Casimir bounds for Ni₁₃ as a 13-site fragment of the honeycomb lattice

All 13 sites are Ni²⁺ (s = 1). H = Σ J Sᵢ·Sⱼ over 12 bonds (model values, cm⁻¹):
J = 10 on 1–2, 2–5, 3–4, 3–6, 5–6, 5–7, 7–8, 8–9, 8–11, 9–12, 10–11, 12–13
Bound E₀, the lowest of its 1,594,323 energies, by splitting H into solvable pieces.

Bounds are rounded outwards (lower ones down, upper ones up). Gaps, the slack and its shares come from the printed numbers.

If H is a sum of pieces, E₀ is at least the sum of their lowest eigenvalues. S(A) sums the spins on the sites A, so S(A)² = Σ s(s+1) + 2Σ Sᵢ·Sⱼ. Two such spins of sizes a and b, coupled to c (written a ⊗ b → c), have S(A)·S(B) = [c(c+1) − a(a+1) − b(b+1)]/2. Images are under (1 10)(2 11)(3 12)(4 13)(5 8)(6 9).

Minimizing each bond, E₀ ≥ −12×10×1×(1 + 1) = −240. That would need S₅·S(2,6,7) = −3×2 = −6, below its minimum −4.

A star is a site with some of its neighbours. A linear program shares the couplings among stars:
  10 S₂·S(1,5) ≥ −10×1×(2 + 1) = −30; likewise S₁₁·S(8,10)
  10 S₃·S(4,6) ≥ −10×1×(2 + 1) = −30; likewise S₁₂·S(9,13)
  10 S₅·S(6,7) ≥ −10×1×(2 + 1) = −30; likewise S₈·S(7,9)
So E₀ ≥ −2×30 − 2×30 − 2×30 = −180.

Any state's mean energy bounds E₀ from above. A collinear state with 2, 4, 6, 7, 9, 11, 13 down satisfies every bond and gives −12×10 = −120. In a coupled state Sᵢ acts as gᵢS(A) (projection theorem), with g = 1 at first. Joining A to B adds the energy K times the product S(A)·S(B), where K = Σ J gᵢgⱼ over the bonds between them:
  Align S(1,5) to 2: g = 1/2.
  Align S(4,6) to 2: g = 1/2.
  Align S(8,10) to 2: g = 1/2.
  Align S(9,13) to 2: g = 1/2.
  S(8,10) with S₁₁, 2 ⊗ 1 → 1: product (2 − 6 − 2)/2 = −3, K = 2×10×(1/2) = 10, energy −30; g scales by (6 − 3)/2 = 3/2 and −1/2.
  S(9,13) with S₁₂, 2 ⊗ 1 → 1: product (2 − 6 − 2)/2 = −3, K = 2×10×(1/2) = 10, energy −30; g scales by (6 − 3)/2 = 3/2 and −1/2.
  S₇ with S(9,12,13), 1 ⊗ 1 → 2: product (6 − 2 − 2)/2 = 1, K = 0, energy 0; g scales by 1/2 and 1/2.
  S₃ with S(4,6), 1 ⊗ 2 → 1: product (2 − 2 − 6)/2 = −3, K = 2×10×(1/2) = 10, energy −30; g scales by (2 − 3)/2 = −1/2 and 3/2.
  S(7,9,12,13) with S(8,10,11), 2 ⊗ 1 → 1: product (2 − 6 − 2)/2 = −3, K = 10×(1/2)×(3/4) + 10×(3/8)×(3/4) = 6.5625, energy −19.6875; g scales by (6 − 3)/2 = 3/2 and −1/2.
  S(1,5) with S₂, 2 ⊗ 1 → 1: product (2 − 6 − 2)/2 = −3, K = 2×10×(1/2) = 10, energy −30; g scales by (6 − 3)/2 = 3/2 and −1/2.
  S(3,4,6) with S(7…13), 1 ⊗ 1 → 2: product (6 − 2 − 2)/2 = 1, K = 0, energy 0; g scales by 1/2 and 1/2.
  S(1,2,5) with S(3,4,6…13), 1 ⊗ 2 → 1: product (2 − 2 − 6)/2 = −3, K = 2×10×(3/8)×(3/4) = 5.625, energy −16.875.
So E₀ ≤ −4×30 − 19.6875 − 16.875 = −156.5625, with S = 1.

method | certified E₀ | relative gap to −166.79
12 bonds | ≥ −240.00 | 44%
+ 15 stars | ≥ −180.00 | 7.9%
+ mixtures of S(A)², S(B)², S(A)·S(B) on pairs, ≤ 6 connected sites, stars or bicliques (0.2 s) | ≥ −180.00 | 7.9%
SDP, ⟨O†O⟩ ≥ 0 for O linear in the spins (42 moments, <0.1 s) | ≥ −240.01 | 44%
SDP, O quadratic (1611 moments, 3 s) | ≥ −168.47 | 1.0%
collinear | ≤ −120.00 | 28%
coupled | ≤ −156.56 | 6.1%
matrix-product state (80 multiplets kept, S = 1, 1 s) | ≤ −166.79 | 0

Uncertified ⟨Sᵢ·Sⱼ⟩, averaged over images, in the matrix-product state (coupled state in brackets): −1.740 (−1.500) on 1–2, −1.093 (−1.500) on 2–5, −1.613 (−1.500) on 3–4, −1.311 (−1.500) on 3–6, −1.300 (−0.844) on 5–6, −1.284 (−0.984) on 5–7. The last split's slack, −166.79 + 180 = 13.21, divides among its pieces by how far their means in that state (from unrounded correlations) exceed their minima:
piece | mean | minimum | share with images
10 S₅·S(6,7) | −25.84 | −30 | 63%
10 S₂·S(1,5) | −28.33 | −30 | 25%
10 S₃·S(4,6) | −29.23 | −30 | 12%